Weighted clusters for a Kitaev–Heisenberg-type model on a planar tiling (4.6²; 6².8), K = (−1, −1, −1, −1), J = 0.5

Spins 1/2 with Pauli matrices σ = (X, Y, Z) sit on an infinite planar tiling with the polygons (4.6²; 6².8) around its vertices. Its 2D cell has 24 sites (A1 to A8, B1 to B8, C1 to C8), and B5(1,0) is B5 shifted by (1,0) cells. Each cell's 36 bonds form four symmetry classes:
class 1, K₁ = −1: x-bonds A1–B1, A2–B8, A3–B2, A4–B7, A5–B5(1,0), A6–B4, A7–B6(0,1), A8–B3(−1,0); y-bonds A1–B3, A2–B6, A3–B4, A4–B5, A5–B1, A6–B8(0,1), A7–B2, A8–B7 (making octagons)
class 2, K₂ = −1: x-bonds C1–C2, C3–C4, C5–C6, C7–C8; y-bonds C1–C4, C2–C3, C5–C7, C6–C8 (making squares)
class 3, K₃ = −1: z-bonds B1–B2, B3–B6, B4–B5, B7–B8 (making dimers)
class 4, K₄ = −1: z-bonds A1–C1, A2–C4, A3–C2, A4–C3, A5–C5, A6–C6(−1,0), A7–C7, A8–C8(−1,−1) (making dimers)
H = Σ K σᵞᵢσᵞⱼ + J Σ σᵢ·σⱼ counts each bond once, with J = 0.5. Here γ is the bond's own axis. Bound the ground-state energy per site, e.

Bounds are rounded outwards (lower ones down, upper ones up), and a tiny safety margin can shift even round values. Unless stated otherwise, gaps and percentages come from the printed numbers.

Let k₁, k₂, k₃, k₄ be the means of ⟨σᵞσᵞ⟩ over each class and c₁, c₂, c₃, c₄ those of ⟨σ·σ⟩ over each class. Then e = −(2/3)k₁ − (1/3)k₂ − (1/6)k₃ − (1/3)k₄ + (1/3)c₁ + (1/6)c₂ + (1/12)c₃ + (1/6)c₄. A symmetry that permutes the bonds' axes permutes X, Y and Z with them, by a rotation that includes time reversal if the permutation is odd. One bond is diagonal in Bell states, with levels −0.5, 1.5, −0.5, −0.5. Term by term, e ≥ −(3/2) × 0.5 = −0.7500.

Any state bounds e from above. These repeat a unit along the given cell vectors, perhaps with commuting or disjoint gates on top, so that interval arithmetic can evaluate them on the infinite lattice.
optimized unit | repeated by | e ≤
24 unentangled spins | (1,0) (0,1) | −0.6700
24 spins with 36 commuting gates exp(−iθSᶻSᶻ), one a bond, in local axes | (1,0) (0,1) | −0.6718
one 15-site and one 9-site cluster | (1,0) (0,1) | −0.6730
one 15-site and one 9-site cluster joined by five 4-site gates | (1,0) (0,1) | −0.6740

For Anderson's cluster bound, spread one cell's total couplings, −16 for k₁, −8 for k₂, −4 for k₃, −8 for k₄, 8 for c₁, 4 for c₂, 2 for c₃ and 4 for c₄, over the matching terms in a cluster, to make an operator W. Averaged over its symmetry copies, ⟨W⟩ = 24e in the ground state, so e ≥ λ/24 for its lowest eigenvalue λ. The weights can be tuned, and other terms added with weights that cancel over equivalent places, since neither changes that average. These are four of 33 clusters tried with tuned weights, each the best trade-off of bound and simplicity in its size range, except III, picked as a weaker contrast:
I, a class-1 bond with three of its four neighbours and two further sites: A1, B1, C1, B2, B3, C2, A3
II, a class-1 bond with its four neighbours and three further sites: A1, B1, C1, B2, A5, B3, C2, A3, C4
III, a class-3 bond with its four neighbours and four further sites: B1, B2, A1, A3, A5, A7, C1, C2, C5, C7
IV, a class-1 bond with its four neighbours and five further sites: A1, B1, C1, B2, A5, B3, C2, A3, C4, A7, A8(1,0)

The table has certified lower bounds on e, with the number of free weights in brackets. The gap is from a row's best bound to the best trial state's energy, relative to that energy's magnitude, 0.6740.
cluster | sites | bonds by class | equal weights | tuned weights | added pair terms | gap | seconds
I | 7 | 3+1+1+2 | −0.7501 | −0.7244 (6) | −0.6940 (30) | 3.0% | 0.3
II | 9 | 4+2+1+2 | −0.7501 | −0.7129 (10) | −0.6895 (54) | 2.3% | 3
III | 10 | 4+2+1+4 | −0.7219 | none free | −0.6920 (1) | 2.7% | 0.3
IV | 11 | 6+2+1+2 | −0.7501 | −0.7095 (14) | −0.6871 (96) | 1.9% | 24
On IV, tuned weights close 53% of the gap from −0.7501 and added pair terms 29%. The 9 sites of II beat the 10 of III by 0.0025.

Number the sites of II from 1 to 9. Each row's terms share its weight evenly.
for | terms | equal weight | mean in a ground state of that W | tuned weight
k₁ | 1–2 | −4 | 0.000 | −4.7
k₁ | 1–6 | −4 | 1.000 | −1.69
k₁ | 2–5 | −4 | 1.000 | −2.54
k₁ | 4–8 | −4 | 0.000 | −7.07
k₂ | 3–7 | −4 | 0.000 | −6.03
k₂ | 3–9 | −4 | 1.000 | −1.97
k₃ | 2–4 | −4 | 0.000 | −4
k₄ | 1–3 | −4 | 0.000 | −3.01
k₄ | 7–8 | −4 | 0.000 | −4.99
c₁ | 1–2 | 2 | −1.000 | 2.32
c₁ | 1–6 | 2 | 1.000 | 0.98
c₁ | 2–5 | 2 | 1.000 | 1.45
c₁ | 4–8 | 2 | −1.000 | 3.25
c₂ | 3–7 | 2 | −1.000 | 2.84
c₂ | 3–9 | 2 | 1.000 | 1.16
c₃ | 2–4 | 2 | −1.000 | 2
c₄ | 1–3 | 2 | −1.000 | 1.62
c₄ | 7–8 | 2 | −1.000 | 2.38
Equal weights let c₁ be −1.000 on 4–8 but 1.000 on the equivalent 2–5. Tuning gives these two terms the weights 3.3 and 1.5, and both means become −0.442 in a mixture of the tuned W's lowest states. With these rounded weights, interval Cholesky factorization proves W ≥ −17.1158, so e ≥ −0.7132. The table's −0.7129 comes from a separate certificate, with the weights tuned to seven decimals.

That optimum still tells apart operators that the lattice makes equivalent. Added terms equalize the sets (a), (b) and (c) in turn, each the best of up to four tried, using seven of the 44 further free weights.
set | added terms | mean just before its turn | weight
(a) | X₁X₃ | −0.366 | 0.74
(a) | Y₁Y₃ | −0.538 | −0.03
(a) | X₇X₈ | −0.131 | 0.03
(a) | Y₇Y₈ | −0.773 | −0.74
(b) | X₂X₄ | 0.325 | 0.37
(b) | Y₂Y₄ | −0.701 | −0.37
(c) | Y₁Y₂ | −0.457 | 0.11
(c) | X₁X₆ | −0.464 | 0.03
(c) | X₂X₅ | −0.416 | 0.03
(c) | Y₄Y₈ | −0.612 | −0.17
The 18 earlier weights are now −7.77, −0.35, −0.38, −7.5, −7.63, −0.37, −4, −3.69, −4.31, 3.85, 0.21, 0.23, 3.71, 3.77, 0.23, 2, 1.65, 2.35. With this rounding, W ≥ −16.6659, so e ≥ −0.6945, a gain of 0.0187. With unrounded weights, the three steps bring 38%, 58% and 4% of the gain. The table's −0.6895 comes from a separate certificate, with all 54 free weights tuned to seven decimals.

The best lower bound is the table's entry for IV with added pair terms, whose certificate isn't printed. So −0.6871 ≤ e ≤ −0.6740, which is 0.0040 to 0.0171 below the unentangled state's −0.6700.
uncertified mean | optimum of cluster IV | best trial state | difference × coefficient in e
k₁ | 0.3583 | 0.4053 | −0.0313
k₂ | 0.1895 | −0.0409 | 0.0768
k₃ | 0.0380 | −0.1207 | 0.0265
k₄ | 0.2095 | 0.4415 | −0.0773
c₁ | −0.2327 | −0.1427 | 0.0300
c₂ | −0.5588 | −0.9802 | −0.0702
c₃ | −0.7822 | −1.0901 | −0.0257
c₄ | −0.4381 | 0.0684 | 0.0844
The last column adds up to 0.0132, which differs from cluster IV's gap of 0.0131 owing to rounding.

Retuning cluster IV, without added terms, at other values of J gives these bounds, beside some of its uncertified means:
J | e ≥ | c₁ | c₂ | c₃ | c₄
−0.1 | −0.9437 | 0.71 | 0.72 | 0.77 | 0.78
0.1 | −0.7745 | 0.44 | 0.47 | 0.31 | 0.26
0.3 | −0.6904 | 0.28 | 0.36 | −0.05 | −0.20
0.7 | −0.9462 | −1.08 | −1.22 | −1.31 | −1.45
0.9 | −1.3743 | −1.47 | −1.56 | −1.55 | −1.53
1.3 | −2.3010 | −1.52 | −1.62 | −1.60 | −1.55
Used as a trial state at another J, the original ground state has energy e + ((2/3)c₁ + (1/3)c₂ + (1/6)c₃ + (1/3)c₄)(J − 0.5), which can't be below that row's bound. Since e ≤ −0.6740, J = 0.7 gives (2/3)c₁ + (1/3)c₂ + (1/6)c₃ + (1/3)c₄ ≥ (−0.9462 + 0.6740)/0.2 ≥ −1.361 and J = 0.3 gives (2/3)c₁ + (1/3)c₂ + (1/6)c₃ + (1/3)c₄ ≤ (−0.6904 + 0.6740)/(−0.2) ≤ 0.082.